Temple's bound for H₅⁴⁺ as a piece of the face-centred cubic lattice

Nuclei 1–5, each of charge 1, are fixed at (0,0,0), (1,0,1), (2,0,0), (2,1,1) and (3,2,1), in units of 3/√2. An electron in ℝ³, at distances r₁, …, r₅ from them, has H = −½Δ − 1/r₁ − … − 1/r₅ in atomic units. We enclose its ground energy E from a trial function's mean ⟨H⟩ and variance σ².

Bounds are rounded outwards (lower ones down, upper ones up), and gaps come from the printed numbers. Each basis's ⟨H⟩ and Eckart's numerator are rounded up, and ρ and Eckart's denominator down.

The point group is C₁, and no two sites are equivalent. The distances, which the sums use unrounded, are
site | to 1 | to 2 | to 3 | to 4 | to 5 | others' charge/distance, summed | ⟨H⟩ in its 1s orbital
1 | 0 | 3 | 4.24 | 5.20 | 7.94 | 0.887 | −1.38
2 | 3 | 0 | 3 | 3 | 6 | 1.17 | −1.66
3 | 4.24 | 3 | 0 | 3 | 5.20 | 1.09 | −1.59
4 | 5.20 | 3 | 3 | 0 | 3 | 1.19 | −1.68
5 | 7.94 | 6 | 5.20 | 3 | 0 | 0.818 | −1.32

If ρ is at most the next level, then ⟨(H−E)(H−ρ)⟩ ≥ 0, so E ≥ ⟨H⟩ − σ²/(ρ − ⟨H⟩) once ⟨H⟩ < ρ. Birman–Schwinger with N Sturmian shells on each of the 5 sites and a bounded tail certifies these floors under the first three levels:
N | lowest | second | third | time
2 | −2.76 | −2.74 | −2.73 | 20 ms
4 | −1.94 | −1.79 | −1.72 | 50 ms
6 | −1.85 | −1.64 | −1.54 | 0.2 s
8 | −1.83 | −1.61 | −1.51 | 2.3 s
9 | −1.823 | −1.595 | −1.497 | 3.1 s
So take ρ = −1.6.

As a first trial function u, add up
2e^(−0.8r₁²);
e^(−0.1r₂²) + 9e^(−0.8r₂²);
e^(−0.1r₃²) + 7e^(−0.8r₃²);
2e^(−0.1r₄²) + 10e^(−0.8r₄²);
e^(−0.8r₅²).
With T = −½Δ and V = T − H, normalized u has ⟨T⟩ = 0.418, ⟨V⟩ = 2.139, ‖Tu‖² = 0.679, 2⟨Tu,Vu⟩ = 2.679 and ⟨V²⟩ = 5.381. So ⟨H⟩ is in [−1.721, −1.720] and σ² = ‖Hu‖² − ⟨H⟩² ≈ 0.679 − 2.679 + 5.381 − 2.961, from unrounded integrals, is at most 0.422, which gives E ≥ −1.721 − 0.422/0.12 ≥ −5.24.

Now give each site Gaussians with exponents 0.02×2.5ʲ, j = 0–31 for s, 1–10 for p, 1–6 for d and 2–4 for f; the interval integrals take 7.9 s. Temple uses the Ritz vector, and Lehmann's bound is Temple's maximized over the basis, which grows in j or in angular momentum, whichever gives the smaller σ². The split is the percentage of σ² within 0.12 of a site, from 0.12 to 1.2, and beyond 1.2 (uncertified).
basis | size | ⟨H⟩ | σ² ≤ | split | Temple | Lehmann | its gap/(−E)
s, j≤3 | 20 | −1.736 | 0.299 | 33/52/15 | −3.94 | −3.79 | 113%
s, j≤6 | 35 | −1.786 | 0.228 | 75/17/8 | −3.02 | −2.82 | 57%
s, j≤10 | 55 | −1.788 | 0.0716 | 57/16/27 | −2.17 | −2.13 | 19%
s, j≤15 | 80 | −1.788 | 0.0351 | 14/31/55 | −1.98 | −1.95 | 8.9%
sp, j≤15 | 230 | −1.8133 | 0.00673 | 59/11/30 | −1.845 | −1.844 | 1.7%
sp, j≤20 | 255 | −1.8133 | 0.00322 | 14/24/62 | −1.829 | −1.828 | 0.81%
spd, j≤20 | 405 | −1.81448 | 0.000622 | 65/12/23 | −1.8174 | −1.8172 | 0.15%
spd, j≤25 | 430 | −1.814480 | 0.000269 | 19/29/52 | −1.81574 | −1.81547 | 0.055%
spdf, j≤25 | 535 | −1.814517 | 8.25×10⁻⁵ | 57/21/22 | −1.81491 | −1.81482 | 0.017%
spdf, j≤31 | 565 | −1.814517 | 4.42×10⁻⁵ | 19/39/42 | −1.81473 | −1.81464 | 0.0068%
In the last row Temple's bound is 4.42×10⁻⁵/0.215 ≈ 0.00021 under ⟨H⟩, and beats the Sturmian floor −1.823.

Raising the top exponent from 4.9 to 191 divides σ² by 3.2 and lifts Temple's bound by 0.85, while the unrounded ⟨H⟩ moves by 0.002. A missing cusp costs variance in proportion to (charge × ψ)² at the site. The best ψ has |ψ| = 0.065 at {1}, |ψ| = 0.33 at {2}, |ψ| = 0.26 at {3}, |ψ| = 0.34 at {4} and |ψ| = 0.038 at {5}, which, counting every site, predicts shares of 1%, 37%, 23%, 39% and <1%; within 0.12 of the sites, the row s, j≤6 has 1%, 36%, 20%, 42% and 1% (rounded to total 100%).

Leaving out some of the 565 functions moves the two unrounded bounds as follows:
left out | ⟨H⟩ rises by | Lehmann falls by
j>10 | 7.4×10⁻⁶ | 0.16
exponents up to 0.05 | 2.6×10⁻⁷ | 4.7×10⁻⁶
p | 0.0026 | 0.028
d | 0.00075 | 0.0080
f | 3.7×10⁻⁵ | 0.00066
those on {1} | 0.00092 | 0.0020
those on {2} | 0.020 | 0.022
those on {3} | 0.013 | 0.040
those on {4} | 0.023 | 0.019
those on {5} | 0.00030 | 0.00099

The second level's floor from N = 2, −2.74, is under E itself and can't serve as ρ. With ρ = −1.79 from N = 4, Temple's last gap would be 0.0018 in place of 0.00021. Lehmann's method with two levels under ρ = −1.5 gives E ≥ −1.81460. Its floor for the second level, with the second Ritz value, puts that level in [−1.58155, −1.58131], which is [0.23296, 0.23329] above E. By Eckart's inequality, at most (⟨H⟩ − E)/(ρ − E) ≤ 8.3×10⁻⁵/0.214 ≤ 0.00039 of the last Ritz vector's squared norm lies outside the true state. Altogether −1.8146 ≤ E ≤ −1.814517.